Barta's bound for the XXZ model on a 13-site fragment of the kagome lattice

For 13 spins 1/2, H = Σ (−SᵢˣSⱼˣ − SᵢʸSⱼʸ + SᵢᶻSⱼᶻ) over 16 bonds: 1–2, 1–3, 2–3, 2–4, 4–7, 4–8, 5–6, 6–7, 6–10, 7–8, 7–10, 8–9, 10–12, 11–12, 11–13, 12–13. Bound the lowest energy E with total Sᶻ = 1/2, and the step from E to the lowest energy with Sᶻ = 3/2.

Bounds are rounded outwards (lower ones down, upper ones up) unless marked “about”. Errors and the step's range come from the printed bounds.

Every exchange element is −1/2, though the graph has odd loops, so E ≥ min Hψ/ψ for any ψ > 0 on the 1716 configurations with 6 spins down. If a counts antiparallel bonds, ψ = 1 has Hψ/ψ = 4 − a. As a is at most 12 and averages 16×2×6×7/(13×12) = 112/13, −8 ≤ E ≤ −4.615.

Take ψ = tᵃ with t = 1.29. Exchanging an antiparallel bond's spins adds −½t^(the change in a) to the diagonal energy. The worst configuration at each a:
a | configurations | down spins of the worst | Hψ/ψ
12 | 64 | {1,4,5,8,10,11} | −2 − ½(5 + 4t⁻¹ + 2t⁻² + t⁻³) ≥ −6.885
11 | 210 | {2,4,6,9,10,11} | −1.5 − ½(2t + 5 + 4t⁻¹) ≥ −6.841
10 | 335 | {2,4,5,9,10,12} | −1 − ½(6t + 4) ≥ −6.870
9 | 352 | {1,2,6,9,10,12} | −0.5 − ½(t³ + 2t² + 3t + 2 + t⁻¹) ≥ −6.561
8 | 302 | {1,3,6,7,10,11} | −½(2t³ + 2t² + 2t + 1 + t⁻¹) ≥ −5.989
7 | 204 | {1,3,6,7,9,10} | 0.5 − ½(t⁴ + t³ + t² + 3t + 1) ≥ −5.226
6 | 142 | {1,2,3,9,10,12} | 1 − ½(t⁴ + t³ + 2t² + 2t) ≥ −4.413
5 | 76 | {1,3,5,6,7,10} | 1.5 − ½(t⁴ + 2t³ + 2t) ≥ −3.322
4 | 22 | {1,2,3,5,6,9} | 2 − ½(t⁴ + t³ + 2t²) ≥ −2.123
3 | 6 | {4…8,10} | 2.5 − ½(2t⁴ + t²) ≥ −1.102
2 | 3 | {1,2,3,11,12,13} | 3 − ½(2t⁴) ≥ 0.230
So E ≥ −6.885. Raising t worsens the row a = 10, and lowering it a = 12. Numerically, those values of a hold 20% and 34% of the true state's weight.

For comparison, H is half the sum of the stars of 1, 2, 3 and 4 bonds around every site, with the minima −(1 + 2)/4, −(2 + 2)/4, −(3 + 2)/4 and −(4 + 2)/4, so E ≥ ½(−2×0.75 − 4×1 − 6×1.25 − 1.5) = −7.25.

The eigenvector certifies −6.19352 ≤ E ≤ −6.19351. Barta's and Rayleigh's bounds, each optimized, with parameters counted after symmetry and errors relative to that upper end:
  tᵃ (1 parameter): −6.878 (11%) and −5.964 (3.7%)
  a factor per bond and site (12 parameters): −6.593 (6.5%) and −6.118 (1.2%)
  + pairs at distance 2 (20 parameters): −6.368 (2.8%) and −6.181 (0.20%)
  + all pairs (30 parameters, 0.1 s): −6.287 (1.5%) and −6.1920 (0.024%)
Rayleigh's best t is about 1.596, and at its unrounded value Barta's bound is about −9.0.

With 5 spins down, such functions give [−5.953, −5.8374]. So by them alone the step lies between −5.953 + 6.192 = 0.239 and −5.8374 + 6.287 = 0.4496. That sector's eigenvector certifies [−5.84108, −5.84107], and the two eigenvectors narrow the difference to [0.35243, 0.35245].